The scattering length of the potential r²e^(−r) + e^(−2r) in the s wave, bounded by its Born series

In the continuum in three dimensions, H = −∇² + g v(r) (ħ = 1, mass ½), with v(r) = r²e^(−r) + e^(−2r). At zero energy and ℓ = 0 the radial function R approaches 1 − a/r. How tightly do N Born terms confine a at g = −0.19 and g = 5, and what changes with v multiplied by e^(−r)?

Bounds are rounded outwards (lower ones down, upper ones up), as is the limit on the eigenvalues x, but coefficients in formulas go to the nearest. Percentages, except shares of μ, come from the printed numbers.

Expand r R = Σ(−g)ⁿfₙ from the free solution f₀ = r. Later orders are bounded and solve −fₙ₊₁″ = v fₙ with fₙ₊₁(0) = 0. Then a = m₀g − m₁g² + m₂g³ − …, with mₙ = fₙ₊₁(∞).

v f₀ = r³e^(−r) + r e^(−2r)
f₁ = 97/4 − (24 + 18r + 6r² + r³)e^(−r) − (1/4 + r/4)e^(−2r)
m₀ = 97/4 = 24.25
v f₁ = 97r²e^(−r)/4 + (97/4 − 24r² − 18r³ − 6r⁴ − r⁵)e^(−2r) − (24 + 18r + 25r²/4 + 5r³/4)e^(−3r) − (1/4 + r/4)e^(−4r)
f₂ = 1115365/10368 − (291/2 + 97r + 97r²/4)e^(−r) + (533/16 + 477r/8 + 81r²/2 + 57r³/4 + 11r⁴/4 + r⁵/4)e^(−2r) + (743/162 + 173r/54 + 35r²/36 + 5r³/36)e^(−3r) + (3/128 + r/64)e^(−4r)
m₁ = 1115365/10368 ≈ 107.5776
m₂ ≈ 502.5535, m₃ ≈ 2361.026, m₄ ≈ 11100.52, m₅ ≈ 52195.21, m₆ ≈ 245428.2

These are moments of a positive measure μ on the eigenvalues x of the Birman–Schwinger kernel K = √v (−∇²)⁻¹ √v, and a = ∫ g dμ/(1 + gx). Here Tr K = 25/4 = 6.25 and Tr K² = 6529/288 ≈ 22.670, which exceeds each x², so 0 < x < 1/0.21. For g > −0.21, Jensen's inequality for dμ shows that (97g/4)/(1 + 4.43619g) is below a for repulsion and above it for attraction. For x dμ it gives a ≤ 97g/4 − (1115365g²/10368)/(1 + 4.67154g). For (1 − 0.21x)dμ, whose mean is (m₁ − 0.21m₂)/(m₀ − 0.21m₁) ≈ 1.23074, it gives a ≥ 2.23681g/(1 + 1.23074g) + 22.0132g/(1 + 100g/21). With m₀m₂ − m₁² ≈ 613.97, m₀m₃ − m₁m₂ ≈ 3191.4 and m₁m₃ − m₂² ≈ 1433.7, the two-point Gauss rule sharpens the first formula to (97g/4 + 18.4715g²)/(1 + 5.19790g + 2.33504g²). Decimals are shown rounded, while these formulas, the Born sums and the bounds use unrounded ones. The tables use such rules for N moments, fixing nodes at the ends of the range as needed (Radau, Lobatto), and gaps are relative to a as found by direct integration.

At g = −0.19 the sector has no bound state, since 0.19 < 0.21:
N | Born sum | lower | upper | gap
1 | −4.607 | −48.4 | −4.6 | 107%
2 | −8.491 | −45.4 | −29.3 | 39%
3 | −11.94 | −44.5 | −39.1 | 13%
4 | −15.01 | −43.6 | −40.754 | 7.0%
5 | −17.76 | −41.16 | −40.7983 | 0.89%
6 | −20.22 | −40.816 | −40.799997 | 0.039%
7 | −22.41 | −40.80025 | −40.80002187 | 0.00056%
Direct integration (uncertified) gives −40.80002234, so the four-term sum misses by 63% and the Gauss rule by 0.11%.

At g = 5 the series diverges, its radius being below m₀/m₁ ≈ 0.2254:
N | Born sum | lower | upper | gap
1 | 121.3 | 4.88 | 122 | 1630%
2 | −2568 | 5.23 | 12.85 | 106%
3 | 60250 | 5.99 | 10.84 | 67%
4 | −1415000 | 6.82 | 10.05 | 45%
5 | 3.327×10⁷ | 6.85 | 7.42 | 7.9%
6 | −7.823×10⁸ | 7.156 | 7.41 | 3.5%
7 | 1.839×10¹⁰ | 7.158 | 7.201 | 0.60%
Direct integration (uncertified) gives 7.189, so the upper bound has 89% of the slack at N = 4.

With v multiplied by e^(−r):
v f₀ = r³e^(−2r) + r e^(−3r)
f₁ = 89/108 − (3/4 + 9r/8 + 3r²/4 + r³/4)e^(−2r) − (2/27 + r/9)e^(−3r)
m₀ = 89/108 ≈ 0.8240741
m₁ ≈ 0.2619164, m₂ ≈ 0.08865146, m₃ ≈ 0.03025590
Now Tr K = 35/72 ≈ 0.48611 and Tr K² = 6300311/51840000 ≈ 0.12153, so 0 < x < 1/2.8. For g > −2.8, 0.157113g/(1 + 0.150949g) + 0.666961g/(1 + 5g/14) ≤ a ≤ 89g/108 − 0.261916g²/(1 + 0.338472g). At g = −0.19 that is −0.1666806 ≤ a ≤ −0.16667910, around the integrated −0.1666794845, a gap of 0.00090% instead of 13%. The Gauss rule (89g/108 + 0.0550910g²)/(1 + 0.384683g + 0.0146872g²) gives a ≤ −0.1666794836. Numerically, the largest x is 1/2.925 instead of 1/0.2127, and its share of μ 92% instead of 94%.